Bounds on the spin states of a square of two-orbital ions with 10 electrons

The cluster has eight orbitals and 10 electrons, with model parameters in eV:
- ions A, B, C and D: orbitals a and b at ε = 0, with a raised by 1; U = 4, J = 0.8
Each atom has Σ εᵢnᵢ + U Σ nᵢ↑nᵢ↓, plus Kanamori's (U − 5J/2)nᵢnⱼ − 2J Sᵢ·Sⱼ + J(c†ᵢ↑c†ᵢ↓cⱼ↓cⱼ↑ + h.c.) for each pair of its orbitals. The hopping −t Σσ (c†ᵢσ cⱼσ + h.c.) has t = 0.4 for A(a)–B(a), B(a)–C(a), C(a)–D(a) and A(a)–D(a); t = 0.1 for A(b)–B(b), B(b)–C(b), C(b)–D(b) and A(b)–D(b).

E(S) is this finite model's lowest energy with total spin S, measured from 23.2 eV, the rounded minimum without hopping. Which spin is lowest, and how much of the Hilbert space does a proof need?

Bounds are rounded outwards (lower ones down, upper ones up, after a tiny safety margin that can shift even round values). Unless stated otherwise, differences and percentages come from the printed numbers.

Write n(s) for an atom with n electrons and spin s. The atomic multiplets used below are
- A, B, C and D: 1(1/2) at 0 and 1; 2(1) at 2.6; 2(0) at 3.719, 4.2 and 6.281; 3(1/2) at 9 and 10; 4(0) at 18

Sort the states of spin S into classes by the multiplet on each atom, merging classes that differ by a symmetry of the bond pattern. If a state's parts have lengths xₖ, then ⟨H⟩ ≥ Σ fₖxₖ² − 2Σ τₖₗxₖxₗ, where fₖ is class k's atomic energy and τₖₗ, for l < k, is the norm of the hopping between two classes. So this comparison matrix's lowest eigenvalue bounds E(S) from below. H also conserves the parity of the electron count in each of {A(a), B(a), C(a), D(a)} and {A(b), B(b), C(b), D(b)}, so each parity sector can have its own matrix, and E(S) is at least the least of their bounds. Numerically a lowest state lies in (even, even) for S = 0 and 3. There the matrix has 92 classes for S = 0 and four classes for S = 3, of which the table lists the main ones.

class | A B C D | f | τ to earlier rows, S = 0 | τ to earlier rows, S = 3 | x² at the bound, S = 0 | true weight
1 | 3(1/2) 2(1) 3(1/2) 2(1) | 0 | – | – | 0.280 | 0.365
2 | 3(1/2) 3(1/2) 2(1) 2(1) | 0 | 0.245 to 1 | 0.200 to 1 | 0.523 | 0.507
3 | 3(1/2) 2(1) 3(1/2) 2(0) | 1.6 | 0.173 to 2 | no such state | 0.015 | 0.012
4 | 3(1/2) 3(1/2) 2(1) 2(0) | 1.6 | 0.141 to 1, 0.141 to 3 | no such state | 0.014 | 0.005
5 | 3(1/2) 2(1) 3(1/2) 2(0) | 2.119 | 0.654 to 2, 0.267 to 4 | no such state | 0.048 | 0.028
6 | 3(1/2) 3(1/2) 2(0) 2(1) | 2.119 | 0.556 to 5 | no such state | 0.008 | 0.0003
7 | 3(1/2) 3(1/2) 2(1) 2(0) | 2.119 | 0.755 to 1, 0.377 to 3, 0.0610 to 5 | no such state | 0.041 | 0.039
8 | 4(0) 2(1) 2(1) 2(0) | 3.719 | 0.755 to 2, 0.400 to 6, 0.100 to 7 | no such state | 0.020 | 0.016
9 | 3(1/2) 2(0) 3(1/2) 2(0) | 4.238 | 0.925 to 7 | no such state | 0.002 | <10⁻⁵
10 | 3(1/2) 2(1) 3(1/2) 2(0) | 4.681 | 0.229 to 2, 0.0936 to 4, 0.125 to 6, 0.0312 to 7 | no such state | 0.002 | 0.0009
11 | 3(1/2) 3(1/2) 3(1/2) 1(1/2) | 9 + 9 + 9 + 1 − 23.2 = 4.8 | 0.235 to 2, 0.173 to 4 | no such state | 0.002 | 0.001
12 | 3(1/2) 3(1/2) 3(1/2) 1(1/2) | 10 + 9 + 9 − 23.2 = 4.8 | 0.693 to 2, 0.566 to 4, 0.377 to 6, 0.0944 to 7 | no such state | 0.016 | 0.009
13 | 4(0) 2(1) 3(1/2) 1(1/2) | 6.4 | 0.800 to 1, 0.400 to 3, 0.0944 to 5, 0.0944 to 8, 0.0331 to 10, 0.100 to 12 | no such state | 0.006 | 0.007
14 | 4(0) 3(1/2) 2(1) 1(1/2) | 6.4 | 0.693 to 2, 0.283 to 4, 0.0944 to 7, 0.0500 to 13 | no such state | 0.007 | 0.005
the rest | … | … | … | … | 0.016 | 0.005

With their entries unrounded, the whole matrices' lowest eigenvalues are at least −0.795 and −0.201. Next, keep all states below a cut in f. Alone they give an upper bound. Keeping their coupling to the rest, whose own block is replaced by floors from its comparison matrix, gives a lower bound. For S = 0 the cuts keep 12, 142, 456 and 920 of 1176 states. The last row is a verified diagonalization, and the others took 20 s in all.

method | E(0) | E(1) | E(2) | E(3)
classes by charge alone | ≥ −1.793 | ≥ −1.741 | ≥ −1.490 | ≥ −0.876
classes by multiplet | ≥ −0.795 | ≥ −0.843 | ≥ −0.613 | ≥ −0.201
classes by multiplet and parity | ≥ −0.795 | ≥ −0.843 | ≥ −0.613 | ≥ −0.201
cut at 1 eV | [−0.795, −0.244] | [−0.843, −0.233] | [−0.613, −0.234] | [−0.201, −0.199]
cut at 3 eV | [−0.767, −0.396] | [−0.705, −0.375] | [−0.572, −0.318] | [−0.201, −0.199]
cut at 6 eV | [−0.618, −0.520] | [−0.559, −0.452] | [−0.466, −0.396] | [−0.201, −0.199]
cut at 10 eV | [−0.607, −0.605] | [−0.544, −0.543] | [−0.465, −0.464] | [−0.201, −0.199]
all states | [−0.6060, −0.6059] | [−0.5439, −0.5438] | [−0.4649, −0.4648] | [−0.2001, −0.1999]

For S = 0 the multiplet bound in the sector shown misses the last row's upper end by 0.1891 eV, or 31% of |E(0)|, which measures the gain from hopping. Making the true state's couplings between classes all negative accounts for 11% of the unrounded slack; that part is interference around loops of classes. The ground state is a singlet, and the triplet is 62.0 to 62.2 meV higher. Given its upper bound, the rows down to the cut at 6 eV already exclude the other spins shown. Comparing the bounds by multiplet and parity with each other would wrongly favour S = 1.

With every hopping scaled, the bound by multiplet and parity and a numerical eigenvector give these brackets.

factor | E(0) | E(1) | E(2) | E(3) | width/|E(0)|
0.25 | [−0.093, −0.075] | [−0.093, −0.071] | [−0.081, −0.064] | [−0.05001, −0.04999] | 24%
0.5 | [−0.253, −0.202] | [−0.260, −0.179] | [−0.209, −0.152] | [−0.10001, −0.09999] | 25%
1.5 | [−1.629, −1.169] | [−1.754, −1.069] | [−1.205, −0.938] | [−0.30001, −0.29999] | 39%
2 | [−2.682, −1.841] | [−2.897, −1.695] | [−2.141, −1.540] | [−0.74448, −0.74447] | 46%